Replacing the long-range repulsion in 1-phenylbutadiene by a short-range lower bound

The molecule is C₁₀H₁₀, with the SMILES C=CC=Cc1ccccc1. Its 10 carbons, numbered in that order, have one π orbital each, and the 10 bonds are 1–2–…–10 and 5–10. The Hamiltonian is H = −t Σ hᵢⱼ + U Σ nᵢ↑nᵢ↓ + Σ Vᵢⱼ(nᵢ − 1)(nⱼ − 1), where hᵢⱼ = Σσ (c†ᵢσ cⱼσ + h.c.) hops along a bond. Here t = 2.4 eV and U = 11.26 eV. The geometry is idealized as flat, with bonds of 1.4 Å, regular rings, radial bonds from the rings and 120° angles in the chains; 1–2–3–4, 2–3–4–5 and 3–4–5–10 are trans. The last sum has each pair of atoms once. At r Å apart, Vᵢⱼ is Ohno's form U/√(1 + (Ur/14.4)²) rounded to 0.01 eV, which at the shortest distances gives 7.59 eV at 1.40 Å, 5.25 eV at 2.425 Å and 4.68 eV at 2.80 Å.

E₀ is the lowest energy of this finite Pariser–Parr–Pople model with 10 π electrons. How much of the repulsion can a short-range model keep, while staying below it as an operator?

Bounds are rounded outwards (lower ones down, upper ones up), and the uniform repulsion W is rounded down. Errors come from the printed numbers.

Up to one-body terms the repulsion is ½Σᵢⱼ Vᵢⱼnᵢnⱼ, with Vᵢᵢ = U. Some of its rows are:
atom 1: 11.26, 7.59, 5.25, 3.67, 2.87, 2.77, 2.20, 1.92, 1.95, 2.31
atom 2: 7.59, 11.26, 7.59, 5.25, 3.67, 3.28, 2.51, 2.20, 2.31, 2.87
atom 3: 5.25, 7.59, 11.26, 7.59, 5.25, 4.68, 3.28, 2.77, 2.87, 3.67
atom 4: 3.67, 5.25, 7.59, 11.26, 7.59, 5.25, 3.67, 3.28, 3.67, 5.25
atom 5: 2.87, 3.67, 5.25, 7.59, 11.26, 7.59, 5.25, 4.68, 5.25, 7.59
atom 6: 2.77, 3.28, 4.68, 5.25, 7.59, 11.26, 7.59, 5.25, 4.68, 5.25
atom 7: 2.20, 2.51, 3.28, 3.67, 5.25, 7.59, 11.26, 7.59, 5.25, 4.68
atom 8: 1.92, 2.20, 2.77, 3.28, 4.68, 5.25, 7.59, 11.26, 7.59, 5.25

Put xᵢ = nᵢ − 1, so that Σxᵢ = 0; all eigenvalues below are on such neutral vectors. If V − W is positive semidefinite on them, dropping ½x·(V − W)x can only lower the energy. This is Onsager's argument, and it leaves the repulsion W and a one-body potential. The simpler model's ground state, tried in the full H, also gives an upper bound. A uniform on-site W can be as large as V's least eigenvalue, 1.787 eV, whose charge pattern is (0.02, −0.05, 0.16, −0.26, 0.55, −0.41, 0.34, −0.31, 0.32, −0.36). With W = 1.78 eV, the dropped term's mean in H's numerical ground state is spread over V's eigenvectors as follows.

eigenvalue v | ⟨x²⟩ along it | ½(v − 1.78)⟨x²⟩
1.787 | 0.8626 | 0.003
2.395 | 0.6616 | 0.203
2.774 | 0.5405 | 0.269
3.120 | 0.5514 | 0.369
3.834 | 0.5069 | 0.521
6.054 | 0.2571 | 0.549
8.925 | 0.2108 | 0.753
10.776 | 0.1755 | 0.789
19.653 | 0.0436 | 0.390

A small semidefinite program then chooses, for each of three ranges, a W that is positive semidefinite on neutral vectors and makes that mean nearly least, and V − W ⪰ 0 is checked exactly after rounding. The table has each entry where some W isn't 0.

atom or pair | V | W on-site | W up to one bond | W up to two bonds
1 | 11.26 | 5.54 | 7.50 | 8.68
2 | 11.26 | 0.99 | 4.68 | 7.89
3 | 11.26 | 2.14 | 2.86 | 7.48
4 | 11.26 | 3.24 | 4.26 | 4.83
5 | 11.26 | −0.05 | 3.58 | 4.68
6 | 11.26 | 2.12 | 4.50 | 4.03
7 | 11.26 | 1.94 | 4.39 | 5.89
8 | 11.26 | 1.96 | 4.82 | 7.30
9 | 11.26 | 1.53 | 5.11 | 8.39
10 | 11.26 | 3.09 | 3.56 | 6.78
1–2 | 7.59 | 0 | 2.69 | 4.80
2–3 | 7.59 | 0 | 0.58 | 4.59
3–4 | 7.59 | 0 | 0.73 | 2.65
4–5 | 7.59 | 0 | 1.17 | 2.06
5–6 | 7.59 | 0 | 1.12 | 0.92
5–10 | 7.59 | 0 | 0.83 | 2.19
6–7 | 7.59 | 0 | 1.46 | 1.59
7–8 | 7.59 | 0 | 1.41 | 2.96
8–9 | 7.59 | 0 | 1.80 | 4.35
9–10 | 7.59 | 0 | 1.40 | 4.01
1–3 | 5.25 | 0 | 0 | 2.96
2–4 | 5.25 | 0 | 0 | 0.84
3–5 | 5.25 | 0 | 0 | 0.45
4–6 | 5.25 | 0 | 0 | 0.08
4–10 | 5.25 | 0 | 0 | 0.88
5–7 | 5.25 | 0 | 0 | −0.13
5–9 | 5.25 | 0 | 0 | 0.89
6–8 | 5.25 | 0 | 0 | 0.03
6–10 | 5.25 | 0 | 0 | −0.41
7–9 | 5.25 | 0 | 0 | 1.42
8–10 | 5.25 | 0 | 0 | 1.23

Each interacting model's energy is certified by Barta's inequality in Lieb's cone of spin-reflection-positive states, in about 0.4 s. The best determinant found, which breaks spin symmetry with |n↑ − n↓| up to 0.23, gives −20.828 eV, which is 1.510 eV above the last row's upper bound. Errors are measured from that bound, as shares of this correlation energy.

W | largest eigenvalue of V − W | dropped term's mean in H's state | Σ⟨nᵢ↑nᵢ↓⟩ in the simpler model | E₀ ≥ | E₀ ≤ | lower bound's error
none (Hartree) | 19.65 | 7.238 | 2.50 | −31.038 | −20.670 | 576%
uniform on-site | 17.87 | 3.846 | 2.22 | −26.837 | −21.497 | 298%
on-site | 17.29 | 3.132 | 2.12 | −25.992 | −21.661 | 242%
up to one bond | 12.50 | 1.382 | 2.02 | −23.844 | −22.188 | 100%
up to two bonds | 5.30 | 0.458 | 1.94 | −22.824 | −22.306 | 32%
all of V | 0.00 | 0.000 | 1.91 | −22.339 | −22.338 | –

Cutting V off in the fluctuations x, while keeping the one-body potential, isn't safe. Taking U alone or U and the bonds' Vᵢⱼ as W leaves least eigenvalues of −9.47 and −11.03 eV in V − W, and gives energies of about −12.620 and −29.510 eV, the first of which is above E₀.